A few dressed operators in place of all of T1 and T2: the valence electrons of NCl⁺ at 2.25 Å

NCl⁺, with its nuclei 2.25 Å apart along z. We keep 11 electrons in 8 delocalized ROHF/cc-pVDZ orbitals of the doublet, named by their main parts, and freeze the other 12. Filled in the mean field: 1 = σ(N–Cl) + s(Cl) + s(N), 2 = s(Cl) − s(N), 3 = σ(N–Cl), 4 = px(Cl), 5 = py(Cl). Half filled: 6 = px(N). Empty: 7 = σ*(N–Cl), 8 = py(N).

H = Σ h_pq E_pq + ½ Σ (pq|rs)(E_pq E_rs − δ_qr E_ps), where E_pq = a_p†a_q + b_p†b_q, and a and b annihilate up and down electrons. Our bounds are for this finite model, defined by these rounded integrals, with h_pq = h_qp, (pq|rs) = (qp|rs) = (rs|pq) and all others zero. Repulsion integrals under 15 were replaced by their mean field. All energies are in millihartree.
h11 = −5262, h22 = −5105, h33 = −4698, h44 = −4540, h55 = −4535, h66 = −4659, h77 = −4629, h88 = −4613, h12 = −29, h13 = −149, h17 = 95, h23 = 126, h27 = 252, h37 = 1, h46 = 1, h58 = 11
(11|11) = 450, (11|22) = 433, (11|33) = 425, (11|44) = 416, (11|55) = 416, (11|66) = 428, (11|77) = 441, (11|88) = 421, (22|22) = 458, (22|33) = 460, (22|44) = 358, (22|55) = 359, (22|66) = 508, (22|77) = 415, (22|88) = 499, (33|33) = 513, (33|44) = 301, (33|55) = 302, (33|66) = 541, (33|77) = 411, (33|88) = 531, (44|44) = 546, (44|55) = 483, (44|66) = 228, (44|77) = 422, (44|88) = 227, (55|55) = 540, (55|66) = 229, (55|77) = 421, (55|88) = 232, (66|66) = 755, (66|77) = 376, (66|88) = 662, (77|77) = 462, (77|88) = 370, (88|88) = 720
(12|12) = 190, (13|13) = 71, (14|14) = 68, (15|15) = 69, (16|16) = 56, (17|17) = 67, (18|18) = 54, (23|23) = 84, (24|24) = 50, (25|25) = 50, (26|26) = 87, (27|27) = 64, (28|28) = 85, (36|36) = 28, (37|37) = 143, (38|38) = 28, (45|45) = 30, (47|47) = 23, (57|57) = 23, (68|68) = 37
(11|13) = 35, (11|23) = −19, (11|27) = −44, (22|12) = −62, (22|23) = 18, (22|27) = −23, (22|37) = 62, (33|12) = −115, (33|13) = 23, (33|23) = 41, (33|27) = −29, (33|37) = 112, (33|46) = 17, (33|58) = 23, (44|12) = 150, (44|17) = −24, (44|23) = −59, (44|37) = −105, (44|46) = −28, (44|58) = −31, (55|12) = 147, (55|17) = −24, (55|23) = −58, (55|37) = −103, (55|46) = −22, (55|58) = −38, (66|12) = −226, (66|13) = 28, (66|17) = 28, (66|23) = 68, (66|27) = −54, (66|37) = 185, (66|46) = 38, (66|58) = 44, (77|12) = 37, (77|13) = 28, (77|23) = −30, (77|27) = −28, (77|37) = −25, (88|12) = −217, (88|13) = 26, (88|17) = 26, (88|23) = 68, (88|27) = −51, (88|37) = 178, (88|46) = 31, (88|58) = 50
(12|13) = −19, (12|17) = −26, (12|23) = −62, (12|27) = 26, (12|37) = −152, (12|46) = −30, (12|58) = −41, (13|23) = −31, (13|27) = −61, (14|24) = 57, (14|26) = −16, (15|25) = 56, (15|28) = −19, (16|26) = −68, (17|23) = −37, (17|27) = 19, (17|37) = 18, (18|28) = −66, (23|37) = 56, (27|37) = −22, (36|67) = 15, (37|46) = 22, (37|58) = 31

Can we bound the energy E of the lowest doublet to within 7 with a few well-chosen sums of cubic operators? The variational 2-RDM (two-electron reduced density matrix) lower bound, or bootstrap, is a semidefinite program. Its unknowns are the one- and two-body moments (expectation values), and it minimizes ⟨H⟩ under conditions that the true state meets. The moments that it finds, the minimizer, need not be those of any state. They can be taken real, and averaged over spin rotations and the changes of orbitals' signs that leave H unchanged. For an open shell, averaging over rotations makes the program smaller but the bound weaker. We start with the sum rules ⟨N⟩ = 11, ⟨E_pq N⟩ = 11⟨E_pq⟩ and ⟨S²⟩ = ¾, and with ⟨O†O⟩ ≥ 0 for every O that removes two electrons (the P condition), adds two (Q) or moves one (G). The three-index conditions T1 and T2 are large, so we impose them only on a few chosen operators, such as eigenvectors of their matrices at the current minimizer. Each can give a separate inequality, or a row of a small matrix, which covers their combinations too. At each step we try further conditions, shortlist them by their results, and from that list keep the cheapest that meets the target, or else the cheapest that gains at least nine tenths as much as the best.

For orbital 1, say, α1 = a1†a1, β1 = b1†b1, α1′ = 1 − α1, n1 = E11, m1 = 2 − n1, q1 = n1 − 1, S1 is its spin, and z1, s1 and d1 project on zero, single and double occupation. A configuration lists the number of electrons in each orbital. The upper bound comes from a truncated configuration-interaction (CI) trial state, here multireference CISD (up to two electrons moved from 22121111 or 22221101), at −32313.00. Its main configurations, with their weights rounded down, are 22121111 44.5%, 22221101 42.6%, 22222100 7.8%, 22122110 2.0%, 22021121 0.70%, 22112210 0.20%. We build several such states with the help of full CI, which is affordable here, and pick one with a small error. Full CI also guides the search, by showing how much is left to gain. Numbers are computed in floating point unless they are called proved. Proved bounds are rounded outwards. Unproved energies and gains can be off by 1 in their last digit, as we round them so that they add up. Working uses the printed numbers, an expectation value given without working uses the unrounded moments, and a 0 may be a small number rounded.

Step 1. P, Q and G give −32352.46, which leaves a gap of 39.46. We show a few of the moments, rounded, in units of 10⁻³. We mostly pick ones that differ a lot from the trial state's, or that a test below depends on.
moment | meaning | trial state | minimizer
m4 | holes in px(Cl) | 6 | 253
q5 | excess electrons in py(Cl) | 102 | 389
q6 | excess electrons in px(N) | 5 | −79
s5 | py(Cl) singly occupied | 890 | 588
m4q6 | holes in px(Cl) times excess electrons in px(N) | 5 | 80
E73 | an electron from σ(N–Cl) to σ*(N–Cl) | −718 | −631
E73² | a pair from σ(N–Cl) to σ*(N–Cl) | 88 | −23
Against the trial state, the minimizer changes the terms of H that move no electrons by +43.2. Among the others, it saves most on moving an electron from σ(N–Cl) to σ*(N–Cl) (−18.2), then a pair from σ(N–Cl) to σ*(N–Cl) (−16.0), then two electrons from σ(N–Cl) and px(Cl) to px(N) and σ*(N–Cl) (−9.1).

Erdahl's T1 condition is ⟨O†O + OO†⟩ ≥ 0 for any sum O of products of three annihilators. The three-body terms cancel. T2 is like T1, but for products of a creator followed by two annihilators.
We count one eigenvector for each spin multiplet, and mark the quartets with a star. T1's lowest eigenvalues are −56, −52, −48, −42, −38, −37, −34, −21, −21, −19, −16, −12. T2's lowest eigenvalues are −73, −69, −59, −55, −54, −52, −51, −50, −44, −44, −42, −41. The lowest eigenvector of T2 begins 0.57 a5†b8a8 + 0.33 b8†b8b5 + 0.28 a8†a8b5 + 0.18 a6†b8a6 + 0.17 a6†a8b4. These terms carry 57% of its weight, and on their own give ⟨O†O + OO†⟩ = 152, so the small terms are what makes it negative.

To find the numbered tests, we scan thousands of simple three-index inequalities at the minimizer, and pick a few that it breaks, favouring short ones with a large estimated gain.

(1) This tests a diagonal element of T1 on px(Cl) and px(N), with u = a4a6b6, writing (u,v) for ⟨u†v + vu†⟩.
(u,u) = ⟨α4α6β6 + α4′α6′β6′⟩ = ⟨α4′ − α4′α6 − α4′β6 + α6β6⟩ = 127 − 126 − 40 + 3 = −36, which is impossible. The trial state gives 2.6.

T2′ extends T2 by letting each of its two squares add its own single annihilators, on any of the same orbitals, to O. Braces limit O to some orbitals. Three sets in braces give the orbitals for each of O's three factors. Eigenvectors halfway to the trial state are taken at the mean of its moments and the minimizer's.
A condition's cost is its number of Lagrange multipliers: one for an equation or inequality, and r(r + 1)/2 for each spin block with r rows, which makes 6304 for P, Q and G. Its gain is the rise in the bound when we add it and solve again.
condition | cost | gain
lowest T1 eigenvector | 1 | 1.20
lowest T2 eigenvector | 1 | 1.37
T1 on {4,6} | 3 | 1.26
10 lowest T1 eigenvectors as separate inequalities | 10 | 6.83
10 lowest T2 eigenvectors as separate inequalities | 10 | 4.01
20 lowest T1 eigenvectors as separate inequalities | 20 | 7.03
10 lowest T2 eigenvectors halfway to the trial state as one matrix | 46 | 5.30
10 lowest T1 eigenvectors as one matrix | 55 | 7.92
10 lowest T2 eigenvectors as one matrix | 55 | 4.56
T2 on {3,6,7}†{3,6}{6,7} | 276 | 1.21
T2′ on the commutators [H, a_p] | 300 | 0.00
We keep the 10 lowest T1 eigenvectors as one matrix, and the gap falls to 31.54.

Step 2.
moment | meaning | trial state | minimizer
d7 | σ*(N–Cl) doubly occupied | 16 | 47
m4 | holes in px(Cl) | 6 | 143
S4·S6 | spin correlation of px(Cl) and px(N) | 0 | −81
S6·S7 | spin correlation of px(N) and σ*(N–Cl) | −113 | −187
E73 | an electron from σ(N–Cl) to σ*(N–Cl) | −718 | −644

T1's lowest eigenvalues are −36, −28, −21, −21, −15, −13, −12, −11, −10, −10, −10*, −7.2. T2's lowest eigenvalues are −67, −56, −40, −39, −36, −35, −33, −31, −30, −29*, −27, −26*. The lowest eigenvector of T2 begins 0.44 a8†b8a6 − 0.37 a8†a6b5 + 0.30 a5†b8a6 − 0.30 a5†a6b5 − 0.30 a6†b6a6. These terms carry 60% of its weight, and on their own give ⟨O†O + OO†⟩ = 53.

(2) This tests the spins and occupations of σ(N–Cl), px(N) and σ*(N–Cl) with the T2 operators u = b7†a6a7 and v = b3†a3a6.
(u,u) = ⟨α6α7β7′ + α6′α7′β7⟩ = ⟨β7 + α6α7 − α6β7 − α7β7⟩ = 297 + 77 − 201 − 47 = 126
(v,v) = ⟨α3β3′α6 + α3′β3α6′⟩ = ⟨α3′ − α3′β3′ − α3′α6 + β3′α6⟩ = 276 − 27 − 94 + 168 = 323
(u,v) = ⟨a3†b7†b3a7⟩ = 221
For O = 3u − 2v, (O,O) = 9(126) + 4(323) − 12(221) = −226, which is impossible. The trial state gives 126.

condition | cost | gain
lowest T2 eigenvector | 1 | 0.28
(2) with any coefficients | 3 | 0.23
10 lowest T1 eigenvectors as separate inequalities | 10 | 1.36
10 lowest T2 eigenvectors as separate inequalities | 10 | 2.29
10 lowest T2 eigenvectors as one matrix | 46 | 2.61
10 lowest T1 eigenvectors as one matrix | 55 | 1.64
T1 on {4,5}{6,8}{4,6,8} | 115 | 0.97
20 lowest T2 eigenvectors as one matrix | 146 | 3.04
19 lowest T1 eigenvectors as one matrix | 172 | 1.81
10 lowest T1 eigenvectors in one matrix with those kept | 210 | 2.46
We keep the 20 lowest T2 eigenvectors as one matrix, and the gap falls to 28.50.

Step 3. The unit is now 10⁻⁴.
moment | meaning | trial state | minimizer
m4 | holes in px(Cl) | 56 | 3626
s8 | py(N) singly occupied | 8900 | 8747
q5q8 | excess electrons in py(Cl) times excess electrons in py(N) | −1071 | −1502
S4·S6 | spin correlation of px(Cl) and px(N) | 0 | −2102
E73² | a pair from σ(N–Cl) to σ*(N–Cl) | 885 | −121

T1's lowest eigenvalues are −209, −160, −155, −115, −114, −108, −103, −83, −75, −74, −58, −37. T2's lowest eigenvalues are −262, −256, −244, −218, −211, −197, −187, −177, −177, −176, −172, −160. The lowest eigenvector of T2 begins 0.39 b6†b6b5 + 0.35 a6†a6b5 + 0.34 a8†b6a6 − 0.27 a6†b8a6 + 0.22 a5†b6a6 − 0.22 b6†b8b6. These terms carry 56% of its weight, and on their own give ⟨O†O + OO†⟩ = 2008.

(3) This tests a diagonal element of T1 on py(Cl) and py(N), with u = a5a8b8.
(u,u) = ⟨α5α8β8 + α5′α8′β8′⟩ = ⟨1 − α5 − α8 − β8 + α5α8 + α5β8 + α8β8⟩ = 10000 − 7536 − 4496 − 4496 + 2158 + 4123 + 122 = −125, which is impossible. The trial state gives 14.7.

To search for good orbitals for a type of condition, we estimate the gains of many choices, solve with up to three of the most promising, and list the best. Other candidates may just take the orbitals of a numbered test. In all we solve with 11 conditions, and list 10.
condition | cost | gain
T1 on {5}{8}{8} | 1 | 0.24
10 lowest T1 eigenvectors as separate inequalities | 10 | 0.86
10 lowest T2 eigenvectors as separate inequalities | 10 | 1.24
10 lowest T1 eigenvectors as one matrix | 55 | 1.10
10 lowest T2 eigenvectors as one matrix | 55 | 1.93
10 lowest T2 eigenvectors halfway to the trial state as one matrix | 55 | 2.30
13 lowest T1 eigenvectors as one matrix | 91 | 1.27
T2 on {1,2}†{1,8}{2,8} | 126 | 0.61
10 lowest T1 eigenvectors in one matrix with those kept | 210 | 1.59
10 lowest T2 eigenvectors in one matrix with those kept | 361 | 2.82
We keep the 10 lowest T2 eigenvectors in one matrix with those kept, and the gap falls to 25.68.

Step 4.
moment | meaning | trial state | minimizer
m4 | holes in px(Cl) | 56 | 1855
q5 | excess electrons in py(Cl) | 1022 | 3385
z2 | orbital 2 empty | 20 | 75
E21² | a pair from orbital 1 to orbital 2 | 27 | 76
E73² | a pair from σ(N–Cl) to σ*(N–Cl) | 885 | −125
Against the trial state, the minimizer changes the terms of H that move no electrons by −0.2. Among the others, it saves most on moving a pair from σ(N–Cl) to σ*(N–Cl) (−14.4), then an electron from orbital 1 to orbital 2 (−7.2), then two electrons from σ(N–Cl) and py(Cl) to σ*(N–Cl) and py(N) (−5.3).

T1's lowest eigenvalues are −143, −136, −134, −119, −98, −94, −80, −77, −51, −51, −50, −23. T2's lowest eigenvalues are −221, −189, −185*, −176, −176, −152, −150, −148, −128, −124, −123, −107*. The lowest eigenvector of T2 begins 0.57 a3†a8b3 + 0.30 b3†b8b3 − 0.26 a3†b8a3 + 0.26 a8†b8a8 + 0.23 a5†b8a8. These terms carry 60% of its weight, and on their own give ⟨O†O + OO†⟩ = 777.

(4) This tests the amplitude for moving an electron from orbital 1 to orbital 2 with the T2 operators u = b1†a2b8, v = b2†a1b8 and w = b2†a2b8.
(u,u) = ⟨β1′α2β8 + β1α2′β8′⟩ = ⟨α2′ − β1′α2′ + β1′β8 − α2′β8⟩ = 112 − 38 + 38 − 82 = 30
(v,v) = ⟨α1β2′β8 + α1′β2β8′⟩ = ⟨α1′ − α1′β2′ − α1′β8 + β2′β8⟩ = 81 − 38 − 55 + 56 = 44
(w,w) = ⟨α2β2′β8 + α2′β2β8′⟩ = ⟨α2′ − α2′β2′ − α2′β8 + β2′β8⟩ = 112 − 75 − 82 + 56 = 11
(u,v) = ⟨−a2†b2†b1a1⟩ = −38
(u,w) = ⟨b2†b1α2′ − b2†b1β8⟩ = 46 − 30 = 16
(v,w) = ⟨−a2†a1 + a2†a1β2′ + a2†a1β8⟩ = −66 + 46 + 50 = 30
For O = u + v − w, (O,O) = 30 + 44 + 11 + 2(−38) − 2(16) − 2(30) = −83, which is impossible. The trial state gives 39. Mixing in 83/122 ≈ 68% of the trial state would repair it, so alone it can close at most that much of the gap.

condition | cost | gain
(4) alone | 1 | 0.35
10 lowest T1 eigenvectors as separate inequalities | 10 | 0.46
10 lowest T2 eigenvectors as separate inequalities | 10 | 0.72
15 lowest T1 eigenvectors as separate inequalities | 15 | 0.46
20 lowest T2 eigenvectors as separate inequalities | 20 | 1.58
10 lowest T2 eigenvectors as one matrix | 46 | 0.88
10 lowest T1 eigenvectors as one matrix | 55 | 0.57
T1 on {6,8}{6,8}{4,5,8} | 58 | 0.22
10 lowest T1 eigenvectors in one matrix with those kept | 210 | 0.87
10 lowest T2 eigenvectors in one matrix with those kept | 645 | 1.58
We keep the 20 lowest T2 eigenvectors as separate inequalities, and the gap falls to 24.10.

Step 5.
moment | meaning | trial state | minimizer
q5 | excess electrons in py(Cl) | 1022 | 3392
z2 | orbital 2 empty | 20 | 58
S2·S6 | spin correlation of orbital 2 and px(N) | 2 | 28
S4·S6 | spin correlation of px(Cl) and px(N) | 0 | −1053
E73² | a pair from σ(N–Cl) to σ*(N–Cl) | 885 | 89

T1's lowest eigenvalues are −168, −119, −96, −80, −73, −68, −50, −43, −38, −28, −5.2. T2's lowest eigenvalues are −180, −171, −165, −149, −136, −136, −113, −99, −95*, −94, −91, −83. The lowest eigenvector of T2 begins 0.42 a4†b6a6 − 0.29 a8†a8b4 − 0.29 b8†b8b4 − 0.26 a8†a8b6 + 0.26 b6†b6b4. These terms carry 48% of its weight, and on their own give ⟨O†O + OO†⟩ = 819.

(5) This tests the amplitude for moving an electron from orbital 1 to orbital 2 with the T2 operators u = b1†a2b6, v = b2†a1b6 and w = b2†a2b6.
(u,u) = ⟨β1′α2β6 + β1α2′β6′⟩ = ⟨α2′ − β1′α2′ + β1′β6 − α2′β6⟩ = 88 − 31 + 38 − 67 = 28
(v,v) = ⟨α1β2′β6 + α1′β2β6′⟩ = ⟨α1′ − α1′β2′ − α1′β6 + β2′β6⟩ = 71 − 31 − 50 + 49 = 39
(w,w) = ⟨α2β2′β6 + α2′β2β6′⟩ = ⟨α2′ − α2′β2′ − α2′β6 + β2′β6⟩ = 88 − 58 − 67 + 49 = 12
(u,v) = ⟨−a2†b2†b1a1⟩ = −29
(u,w) = ⟨b2†b1α2′ − b2†b1β6⟩ = 35 − 23 = 12
(v,w) = ⟨−a2†a1 + a2†a1β2′ + a2†a1β6⟩ = −50 + 35 + 38 = 23
For O = u + v − w, (O,O) = 28 + 39 + 12 + 2(−29) − 2(12) − 2(23) = −49, which is impossible. The trial state gives 40. So alone it can close at most 49/89 ≈ 55% of the gap.

We solve with 11 conditions, and list 10.
condition | cost | gain
(5) alone | 1 | 0.19
10 lowest T1 eigenvectors as separate inequalities | 10 | 0.41
10 lowest T2 eigenvectors as separate inequalities | 10 | 0.64
8 lowest T1 eigenvectors halfway to the trial state as one matrix | 36 | 0.42
10 lowest T2 eigenvectors as one matrix | 46 | 0.75
10 lowest T2 eigenvectors halfway to the trial state as one matrix | 46 | 1.43
10 lowest T1 eigenvectors as one matrix | 55 | 0.60
T2 on {1,2}†{1,2}{6,8} | 172 | 0.88
10 lowest T1 eigenvectors in one matrix with those kept | 210 | 0.79
10 lowest T2 eigenvectors in one matrix with those kept | 1414 | 2.85
We keep the 10 lowest T2 eigenvectors in one matrix with those kept, and the gap falls to 21.25.

Step 6.
moment | meaning | trial state | minimizer
q5 | excess electrons in py(Cl) | 1022 | 3494
q6 | excess electrons in px(N) | 48 | −398
m4q6 | holes in px(Cl) times excess electrons in px(N) | 48 | 186
S4·S6 | spin correlation of px(Cl) and px(N) | 0 | −1017
E73² | a pair from σ(N–Cl) to σ*(N–Cl) | 885 | −286

T1's lowest eigenvalues are −126, −103, −92, −81, −60, −47, −41, −30, −27, −11, −3.9. T2's lowest eigenvalues are −81, −75, −70, −61, −59*, −58, −55, −53, −52, −50, −45, −43. The lowest eigenvector of T1 begins 0.90 b8a8b5 + 0.39 b6a6b5 + 0.09 b8b6a6 + 0.08 b8a7b3 + 0.05 b8a6b4. These terms carry 98% of its weight, and on their own give ⟨O†O + OO†⟩ = −90.

(6) This tests the amplitude for moving a pair from px(N) to py(N) with the T1 operators u = a4a6b6 and v = a4a8b8.
(u,u) = ⟨α4α6β6 + α4′α6′β6′⟩ = ⟨α4′ − α4′α6 − α4′β6 + α6β6⟩ = 821 − 796 − 118 + 60 = −33, which is already impossible
(v,v) = ⟨α4α8β8 + α4′α8′β8′⟩ = ⟨α4′ − α4′α8 − α4′β8 + α8β8⟩ = 821 − 518 − 237 + 63 = 129
(u,v) = ⟨a8†b8†b6a6⟩ = −45
For O = 5u + v, (O,O) = 25(−33) + 129 + 10(−45) = −1146, which is impossible. The trial state gives 633. So alone it can close at most 1146/1779 ≈ 64% of the gap.

We solve with 11 conditions, and list 10.
condition | cost | gain
lowest T2 eigenvector | 1 | 0.07
(6) alone | 1 | 0.08
10 lowest T1 eigenvectors as separate inequalities | 10 | 0.43
10 lowest T2 eigenvectors as separate inequalities | 10 | 0.80
10 lowest T2 eigenvectors as one matrix | 46 | 1.09
10 lowest T1 eigenvectors as one matrix | 55 | 0.44
11 lowest T1 eigenvectors as one matrix | 66 | 0.45
T2 on {1,2}†{1,2}{6,8} | 172 | 0.47
10 lowest T1 eigenvectors in one matrix with those kept | 210 | 0.67
10 lowest T2 eigenvectors in one matrix with those kept | 1936 | 2.23
We keep the 10 lowest T2 eigenvectors in one matrix with those kept, and the gap falls to 19.02.

We stop here, at our limit of six steps.

These six additions cost 3932, and fall short of the target. Leaving out each addition in turn would lose 3.23, 0.00, 0.00, 0.00, 0.00 and 2.23. For comparison, P, Q and G would leave 28.06 with all of T1 at a cost of 15792, or 10.29 with all of T2′ at a cost of 164856.

For the member of the multiplet with Sz = S, which S₊ annihilates, instead of the average over rotations, P, Q and G alone would cost 18200 and leave an energy gap of 28.00.

For the conditions that we kept, the Lagrange multipliers write H as a constant plus terms with nonnegative expectation values (a sum-of-squares certificate, too long to print). Rounding them and the trial state, checking in exact arithmetic and rounding the result outwards proves −32332.03 ≤ E ≤ −32313.00.
Evaluating the certificate in the trial state shows where the remaining gap is, rounded so as to add up: 0.15 in P, 2.37 in Q, 7.34 in G, 1.03 in step 1's addition, 0.19 in step 5's addition and 7.94 in step 6's addition. The other conditions have under 0.01 each. Full CI gives −32313.81, so 0.81 of the gap is the trial state's own error.